The first gap of a non-separable two-dimensional optical lattice, without searching the zone

An atom in the infinite continuum has H = −(∂x² + 2∂y²) + V, of period 2π in each coordinate, with

V = −2.5 C₁ − 2 C₂ + 0.2 C₃ − 0.3 C₄ + 0.8 C₅
C₁ = cos x
C₂ = cos y
C₃ = cos 2x
C₄ = cos 2y
C₅ = cos 2x cos y

All quantities are dimensionless, and Eₙ(k) is the nth Bloch level. Bound Δ = min E₂(k) − max E₁(k).

Bounds are rounded outwards (lower ones down, upper ones up). Percentages and bounds on Δ come from the printed numbers.

First compare with separable potentials. For factors in [−1, 1], a product falls short of 1 by at most the sum of their shortfalls, and is at most the mean of their squares. Both bounds are exact at the origin:

−1 + cos 2x + cos y ≤ C₅ ≤ 1/2 + (1/4) cos 4x + (1/4) cos 2y
V ≥ V₋ = −0.8 − 2.5 cos x + cos 2x − 1.2 cos y − 0.3 cos 2y
V ≤ V₊ = 0.4 − 2.5 cos x + 0.2 cos 2x + 0.2 cos 4x − 2 cos y − 0.1 cos 2y

Their bands are sums of one-dimensional bands, whose edges are periodic or antiperiodic levels. Leaving out the constants:

axis | V₋: band 1 starts above | V₋: band 2 starts above | V₊: band 1 ends below
x | −1.180 | 0.052 | −1.375
y | −0.352 | 1.036 | −0.716

So E₁ ≤ 0.4 − 1.375 − 0.716 = −1.691 and, exciting along x, E₂ ≥ −0.8 + 0.052 − 0.352 = −1.1. That proves Δ ≥ 0.591.

Next put walls at x, y = ±π. Every Bloch state is allowed by free (Neumann) walls, and every state within hard (Dirichlet) walls obeys any Bloch condition. So at all k, E₂ is at least the second free level N₂, and E₁ at most the first hard level D₁. The box's states separate by parity. Term by term V ≥ −(2.5×1 + 2×1 + 0.2×1 + 0.3×1 + 0.8×1) = −5.8, and subdividing the cell proves V ≥ v = −4.09.

The factor cosⁿ(x/2) vanishes on the walls, and has ⟨−∂x²⟩ = n²/(8n − 4) and ⟨cos hx⟩ = n!²/[(n − h)!(n + h)!]. The product with n = 2 and 2 has kinetic energy 1/3 + 2/3, and ⟨C₁⟩ = 2/3, ⟨C₂⟩ = 2/3, ⟨C₃⟩ = 1/6, ⟨C₄⟩ = 1/6 and ⟨C₅⟩ = 1/9. So D₁ ≤ −1.927, which with the bound from V₋ gives Δ ≥ 0.827.

N₂ is the least of the second all-even free level and the other parities' lowest ones.

In large bases of sines and cosines, Ritz's method and a Schur complement, with V ≥ −4.09 on the omitted functions, give:

walls | first function | its energy | lowest level | second level
free | 1 | 0 | [−2.062, −2.061] | [0.805, 0.806]
free | sin(y/2) | 1.5 | [−0.194, −0.193] | –
free | sin(x/2) | 1.5 | [−0.64544, −0.64543] | –
free | sin(x/2) sin(y/2) | 3 | [1.694, 1.695] | –
hard | cos(x/2) cos(y/2) | −1.5 | [−1.98744, −1.98743] | –

So N₂ ≥ −0.64544, from the sin(x/2) level, D₁ ≤ −1.98743, and Δ ≥ 1.34199. Conversely, E₂ ≤ −0.64543 at k = (1/2, 0) and E₁ ≥ −1.98744 at (1/2, 1/2), so Δ ≤ 1.34201. Reflected in the walls, a box's states are Bloch states, and here the walls lose nothing within the precision. Smaller bases, with at least one function for each level, fall short of that upper bound on Δ as follows.

kinetic energy up to | free functions | N₂ ≥ | D₁ ≤ | Δ ≥ | relative shortfall | time
1 | 5 | −3.28 | −1.49 | −1.79 | 233% | 19 ms
2.5 | 9 | −1.65 | −1.49 | −0.16 | 112% | 68 ms
5 | 16 | −0.75 | −1.96 | 1.21 | 9.8% | 34 ms
10 | 28 | −0.667 | −1.975 | 1.308 | 2.5% | 18 ms
20 | 51 | −0.64572 | −1.98729 | 1.34157 | 0.033% | 28 ms
40 | 98 | −0.64544 | −1.98743 | 1.34199 | 0.0015% | 37 ms

Moving one pair of walls to 0 and 2π gives N₂ ≥ −2.058 and D₁ ≤ −0.605 for x; N₂ ≥ −1.993 and D₁ ≤ −0.19 for y. Each of these fails to separate the bands.